Cutting a seven-site cluster with 15 bonds into fragments: lower bounds in the Hubbard model

The seven sites have one orbital each, and the 15 bonds are 1–2–…–7, 1–3, 1–5, 1–7, 2–5, 2–7, 3–6, 3–7, 4–6 and 5–7. The Hamiltonian is H = −t Σ hᵢⱼ + U Σ nᵢ↑nᵢ↓, where hᵢⱼ = Σσ (c†ᵢσ cⱼσ + h.c.) hops along a bond. Here t = 1 and U = 3, so energies are in units of t.

We bound E₀, the lowest energy of this finite lattice model with six electrons, using interacting pieces of at most six sites.

Bounds are rounded outwards (lower ones down, upper ones up, after a tiny safety margin that can shift even round values), unless marked “about”. Gaps and percentages come from the printed numbers.

From above, the best determinant found, which breaks spin symmetry with |n↑ − n↓| up to 0.58, gives −7.306 and a Lanczos vector of spin 0 over 1225 determinants gives E₀ ≤ −7.847, with a hopping energy of −9.77. For a lower bound, put xᵢ = nᵢ − 1 and qᵢ = xᵢ²/2. Since Σxᵢ = −1, the on-site terms equal 3Σqᵢ − 1.5, and any multiple μ(Σxᵢ + 1) can be subtracted. If H is cut into pieces, E₀ is at least the sum of their lowest eigenvalues, each taken over all electron numbers N and spins S (Anderson's bound).

Start with the bonds. Each term is shared equally among those of the 15 pieces that contain it. Here μ = −4.2, which leaves a constant of 2.7. Like pieces share a row.

piece | how many | N, S | energy ≥
−h₁₂ + 0.75(q₁ + q₂) + 1.05(x₁ + x₂) | 1 | 1, 1/2 | −1.676
−h₁₃ + 0.75q₁ + 0.6q₃ + 1.05x₁ + 0.84x₃ | 9 | 2, 0 | −1.699
−h₃₄ + 0.6q₃ + q₄ + 0.84x₃ + 1.4x₄ | 2 | 1, 1/2 | −1.737
−h₃₇ + 0.6(q₃ + q₇) + 0.84(x₃ + x₇) | 2 | 2, 0 | −1.723
−h₄₆ + q₄ + 0.75q₆ + 1.4x₄ + 1.05x₆ | 1 | 1, 1/2 | −1.794

So E₀ ≥ 2.7 − 1.676 − 9×1.699 − 2×1.737 − 2×1.723 − 1.794 = −22.981. The pieces' ground states disagree: ⟨q₁⟩ is 0.210 in {1, 3} but 0.250 in {1, 2} (the symmetry-averaged trial state has 0.181). Moving a little of a term to the piece where it contributes the higher energy raises the sum.

The next table tunes the shares, then adds a free-electron piece that spans the whole graph (its minimum is −Σ|one-electron levels|), and then lets overlapping pieces trade terms Sᵢ·Sⱼ, xᵢxⱼ and longer hops that cancel in the sum. Each entry has its own tuned μ. A piece that lies inside a larger one is dropped.

pieces | how many | sites in each | equal | tuned | free piece | trades | gap/hopping energy | seconds
bonds | 15 | 2 | −22.965 | −22.670 | −10.037 | −10.037 | 22% | 0.9
stars (a site and its neighbours) | 4 | 5–6 | −9.248 | −8.203 | −8.175 | −8.100 | 2.6% | 18
connected triples | 29 | 3 | −17.599 | −14.682 | −9.546 | −9.464 | 17% | 3.6
triangles and squares | 16 | 3–4 | −15.061 | −13.794 | −9.554 | −9.482 | 17% | 1.6
connected sets of four | 33 | 4 | −13.646 | −10.504 | −8.964 | −8.868 | 10% | 7.3
fused triangles and squares (joined in pairs where they share two or more sites) | 5 | 4–6 | −9.238 | −8.748 | −8.524 | −8.400 | 5.7% | 11

For the stars, the three steps remove 75%, 2% and 5% of the equal shares' gap. Without the free piece, the tuned bonds, connected triples and triangles and squares do worse than simply dropping U, which gives about −10.94.

Here is a whole certificate on the stars, with the shares from the column “free piece” rounded. Here μ = 0.05, which leaves a constant of −1.55. Two pieces are left with no terms. A piece's slack is its mean in the trial state less its bound.

piece | copies | N, S | energy ≥ | slack
−0.94(h₁₂ + h₁₇ + h₂₇) − 0.85(h₁₃ + h₁₅ + h₂₃ + h₂₅) − 0.48(h₃₆ + h₅₆) − 0.47(h₃₇ + h₅₇) − 0.44h₆₇ + 3(q₁ + q₂) + 1.95(q₃ + q₅) + 0.78q₆ + 2.72q₇ + 0.01(x₁ + x₂) − 0.07(x₃ + x₅) + 0.23x₆ + 0.07x₇ | 1 | 5, 1/2 | −3.228 | 0.136
−0.85(h₃₄ + h₄₅) − 0.44(h₃₆ + h₅₆) − 0.43(h₃₇ + h₅₇) − 1.01h₄₆ − 0.53h₆₇ + 1.05(q₃ + q₅) + 3q₄ + 2.22q₆ + 0.28q₇ + 0.02(x₃ + x₅) − 0.12x₄ − 0.31x₆ − 0.09x₇ | 1 | 5, 1/2 | −2.495 | 0.124
−0.06(h₁₂ + h₁₇ + h₂₇) − 0.15(h₁₃ + h₁₅ + h₂₃ + h₂₅ + h₃₄ + h₄₅) − 0.08(h₃₆ + h₅₆) − 0.1(h₃₇ + h₅₇) + 0.01h₄₆ − 0.03h₆₇ − 0.06(x₁ + x₂) + 0.07x₄ + 0.03x₆ − 0.03x₇ | 1 | free | −0.913 | 0.078

So E₀ ≥ −1.55 − 3.228 − 2.495 − 0.913 = −8.186. The slacks add up to 0.338, which is this certificate's gap up to rounding, and 40% of that lies in the piece on {1, 2, 3, 5, 6, 7}. The best entry in the table of all the cuts gives −8.100 ≤ E₀ ≤ −7.847.